Quenched free energy of a disordered Ising chain in a field

Ising spins ± sit on an infinite chain. A step adds a spin, with weight x if it equals the last one, times u if it is + or v if it is −. Steps are independently of type A with (u, v) = (1, 3) or B with (u, v) = (3, 1), equally likely, and x = 4 throughout. Bound γ = lim ⟨ln Z⟩/N = −βf per step.

Bounds are rounded outwards (lower ones down, upper ones up), as are the least and greatest ratios below. Gaps come from the printed numbers.

The state is the last spin, + or −. From the old state (row) to the new (column), the transfer matrices are A = [4 3; 1 12] and B = [12 1; 3 4].

By Jensen, averaging Z itself bounds γ from above: (1/2)A + (1/2)B = [8 2; 2 8] has the characteristic polynomial λ² − 16λ + 60 and top eigenvalue 10, so γ ≤ 2.3026. Multiplying each type's matrix by some c > 0 only adds ⟨ln c⟩ to γ, but can improve this annealed bound (Morita). Here that gains nothing. Such weights on runs of 2, 3 and 4 steps give 2.2926, 2.29061 and 2.29014. From below, ln Z is convex in the entries' logarithms, so each entry may be replaced by its geometric mean: [6.9282 1.7321; 1.7321 6.9282] has eigenvalue 8.6603, and γ ≥ 2.1587.

End the product of matrices with the column e = (1, 2), which doesn't change γ. A step M after the k steps W multiplies Z by a weighted mean of the ratios of WMe's components to We's, whatever came earlier. So the mean logarithms of the least and greatest ratio bound γ.
k = 0: Ae = (10, 25): 10 to 25/2; Be = (14, 11): 11/2 to 14. So (1/2) ln 10 + (1/2) ln(11/2) ≤ γ ≤ (1/2) ln(25/2) + (1/2) ln 14, or 2.003 ≤ γ ≤ 2.583.
k = 1: AAe = (115, 310): 23/2 to 62/5; ABe = (89, 146): 146/25 to 89/10; BAe = (145, 130): 145/14 to 130/11; BBe = (179, 86): 86/11 to 179/14. So (1/4) ln(23/2) + (1/4) ln(146/25) + (1/4) ln(145/14) + (1/4) ln(86/11) ≤ γ ≤ (1/4) ln(62/5) + (1/4) ln(89/10) + (1/4) ln(130/11) + (1/4) ln(179/14), or 2.150 ≤ γ ≤ 2.431.
k = 2: AAAe = (1390, 3835): 278/23 to 767/62; AABe = (794, 1841): 5.938 to 794/115; ABAe = (970, 1705): 970/89 to 11.679; ABBe = (974, 1211): 8.294 to 974/89; BAAe = (1690, 1585): 338/29 to 317/26; BABe = (1214, 851): 851/130 to 8.373; BBAe = (1870, 955): 10.446 to 955/86; BBBe = (2234, 881): 881/86 to 12.481. The unrounded ratios give 2.223 ≤ γ ≤ 2.357.
k = 3: AAAAe = (17065, 47410): 12.276 to 12.363; AAABe = (8699, 22886): 5.967 to 6.259; AABAe = (8995, 21430): 11.328 to 11.641; AABBe = (7529, 15506): 8.422 to 9.483; ABAAe = (11515, 20710): 11.871 to 12.147; ABABe = (7409, 11426): 6.701 to 7.639; ABBAe = (10345, 13330): 10.621 to 11.008; ABBBe = (11579, 12806): 10.574 to 11.889; BAAAe = (20515, 19510): 12.139 to 12.310; BAABe = (11369, 9746): 6.148 to 6.728; BABAe = (13345, 9730): 10.992 to 11.434; BABBe = (12899, 7766): 9.125 to 10.626; BBAAe = (21865, 11410): 11.692 to 11.948; BBABe = (15419, 7046): 7.378 to 907/110; BBBAe = (23395, 9430): 10.472 to 10.704; BBBBe = (27689, 10226): 11.607 to 12.395. The unrounded ratios give 2.258 ≤ γ ≤ 2.322.

Gaps are relative to the plain annealed bound's excess over the last row's midpoint, 0.0126.
k | sequences | γ ≥ | γ ≤ | gap | time
3 | 16 | 2.258 | 2.322 | 508% | <0.01 s
4 | 32 | 2.274 | 2.306 | 254% | <0.01 s
5 | 64 | 2.282 | 2.298 | 127% | <0.01 s
6 | 128 | 2.2865 | 2.2935 | 56% | <0.01 s
7 | 256 | 2.2883 | 2.2917 | 27% | <0.01 s
8 | 512 | 2.2892 | 2.2908 | 13% | <0.01 s
10 | 2,048 | 2.28981 | 2.29018 | 2.9% | 0.01 s
12 | 8,192 | 2.289953 | 2.290036 | 0.66% | 0.07 s
14 | 32,768 | 2.289985 | 2.290005 | 0.16% | 0.2 s
16 | 131,072 | 2.2899924 | 2.2899968 | 0.035% | 0.8 s
18 | 524,288 | 2.28999413 | 2.28999512 | 0.0079% | 3 s

The periodic chain AB = [57 16; 48 49] grows at 2.1972 per step, below γ. Long pure stretches, with eigenvalues 8 + √19 and 8 + √19, give 2.5144, above γ.